Ground state of 27 particles with the Coulomb repulsion 1/r on a prolate spheroid

27 identical classical particles lie on the spheroid ρ² + (z/3)² = 1 (ρ is the distance from the z axis). Each of the 351 pairs adds v = 1/r, with r the straight-line distance. Enclose the lowest energy E₀ over all configurations.

Bounds are rounded outwards (lower ones down, upper ones up). Gaps come from the printed bounds, and shares of the gap are rounded so that they add up.

The tangent in r² at r = 4.32 gives v ≥ 0.34722 − 0.0062019r² (rounded outwards). All points lie in a ball of squared radius 9, so Σ_pairs r² ≤ 6561, and E₀ ≥ 81.1. A regular 27-gon at ρ = 1 has the distances 0.232, 0.461, 0.684, 0.898, 1.099, 1.286, 1.455, 1.604, 1.732, 1.836, 1.916, 1.97, 1.997. Unrounded, they give v = 4.31, 2.17, 1.46, 1.11, 0.910, 0.778, 0.687, 0.623, 0.577, 0.545, 0.522, 0.508, 0.501, so E₀ ≤ 397.

The best of 600 numerical descents (point group C2), with its particles grouped by place on the meridian, and with distances and energies from the unrounded positions:
particles | ρ | z | azimuths φ (°) | nearest r | Σv within
1 | 0.055 | 2.995 | 196 | 0.637 | 0
3 | 0.48 to 0.57 | 2.47 to 2.64 | 0 124 253 | 0.64 to 0.75 | 3.297
3 | 0.77 to 0.81 | 1.74 to 1.93 | 51 188 320 | 0.93 to 1.05 | 2.256
2 | 0.89 to 0.91 | 1.22 to 1.37 | 115 251 | 1.05 to 1.11 | 0.597
1 | 0.952 | 0.92 | 22 | 1.11 | 0
3 | 0.97 to 1 | 0.29 to 0.68 | 88 174 311 | 1.15 to 1.2 | 1.801
1 | 1 | 0 | 231 | 1.167 | 0
3 | 0.97 to 1 | −0.68 to −0.29 | 15 152 289 | 1.15 to 1.2 | 1.801
1 | 0.952 | −0.92 | 81 | 1.11 | 0
2 | 0.89 to 0.91 | −1.37 to −1.22 | 212 348 | 1.05 to 1.11 | 0.597
3 | 0.77 to 0.81 | −1.93 to −1.74 | 52 143 275 | 0.93 to 1.05 | 2.256
3 | 0.48 to 0.57 | −2.64 to −2.47 | 103 210 339 | 0.64 to 0.75 | 3.297
1 | 0.055 | −2.995 | 267 | 0.637 | 0
Pairs between rows add 160.116. The total, verified and rounded up, gives E₀ ≤ 176.02.

Let K(x, x′) = Σ_m K_m(s, s′) cos m(φ − φ′), s being the place on the meridian. If each K_m is a positive semidefinite form in a few functions of s, then Σ_ij K, with i = j included, is a sum of squares. Subtracting it and sharing the one-body terms among the pairs gives E₀ ≥ 351 min [v − 2K(x, x′) + W(x) + W(x′)] with W = −K(x, x)/26. With functions adapted to the trial configuration above, a semidefinite program picks K at sampled positions, and the minimum is then bounded rigorously on small cells that cover all positions. Its dual, the relaxed optimum, is a pair distribution that no configuration need have. The table gives its (uncertified) particle count and mean z in zones cut midway between the rows above, omitting zones with under 0.01 and merging neighbours whose means nearly coincide. Gaps are relative to 27a|v′(a)| = 25.7, with a = 1.05 the median nearest distance.
functions for m = 0, 1, … | relaxed optimum | lower bound | gap | seconds
7 3 1 | 1.16 at 2.98, 4.24 at 2.58, 1.37 at 1.94, 0.86 at 1.16, 4.98 at 0.89, 0.88 at 0.39, 0.05 at ≈0, 0.84 at −0.4, 5.12 at −0.89, 0.74 at −1.19, 1.37 at −1.94, 4.2 at −2.59, 1.19 at −2.97 | 162.2 | 54% | 6.9
9 6 4 1 | 1.77 at 2.95, 1.77 at 2.71, 4.8 at 1.81, 1.17 at 1.08, 3.12 at 0.56, 1.77 at ≈0, 3.05 at −0.57, 1.19 at −1.07, 4.82 at −1.8, 1.58 at −2.69, 1.96 at −2.94 | 171.74 | 17% | 7.5
12 10 8 5 2 | 1.69 at 3, 2.37 at 2.41, 2.18 at 2.04, 2.81 at 1.37, 1.28 at 0.93, 2.83 at 0.41, 0.69 at ≈0, 2.82 at −0.41, 1.3 at −0.94, 2.76 at −1.37, 2.15 at −2.03, 2.42 at −2.4, 1.7 at −3 | 174.94 | 4.2% | 11
13 12 12 11 9 6 3 1 | 1.36 at 3, 3.04 at 2.45, 2.1 at 1.91, 2.61 at 1.34, 1.03 at 0.95, 2.77 at 0.45, 1.12 at 0.01, 2.77 at −0.44, 1.08 at −0.94, 2.56 at −1.33, 2.16 at −1.89, 3.04 at −2.45, 1.36 at −3 | 175.44 | 2.3% | 16
13 12 12 12 11 8 6 3 | 1.36 at 3, 2.96 at 2.46, 2.33 at 1.89, 2.35 at 1.33, 1.23 at 0.95, 2.65 at 0.44, 1.22 at ≈0, 2.66 at −0.44, 1.22 at −0.95, 2.34 at −1.33, 2.33 at −1.89, 2.99 at −2.45, 1.36 at −3 | 175.45 | 2.2% | 9.3

Of the best kernel's gap of 0.57 (with shares from unrounded values), 20% is the trial's Σ_ij K, led by m = 0 (14%). Passing from sampled positions to whole cells loses 21%, and the rest is pairs above the minimum.

The number n of particles with |z| < 3 cos(π/4) ≈ 2.121 is 19 in the trial and 17.42 in the best kernel's relaxed optimum. Adding up the table's zones by their means would give 18.33, but the cut runs through a zone. Once n is fixed, pairs with two, one or no particles there can have separate minima. For n = 19 a new kernel gives 171 × 0.500219 + 152 × 0.499997 + 28 × 0.497673 ≥ 175.47. One more kernel is made for n = 0 to 18 together and one for n = 20 to 27 together (26 s in all), and each n takes the best bound from any kernel, the earlier ones included:
n | E, at least
0 to 3 | 175.45
4 to 8 | 175.46
9 to 15 | 175.47
16 to 19 | 175.48
20 | 175.49
21 | 175.54
22 | 175.59
23 | 175.63
24 | 175.67
25 | 175.71
26 | 175.73
27 | 175.76
No value of n is ruled out. In all, 175.45 ≤ E₀ ≤ 176.02, a gap of 2.2% against the tangent's 369%.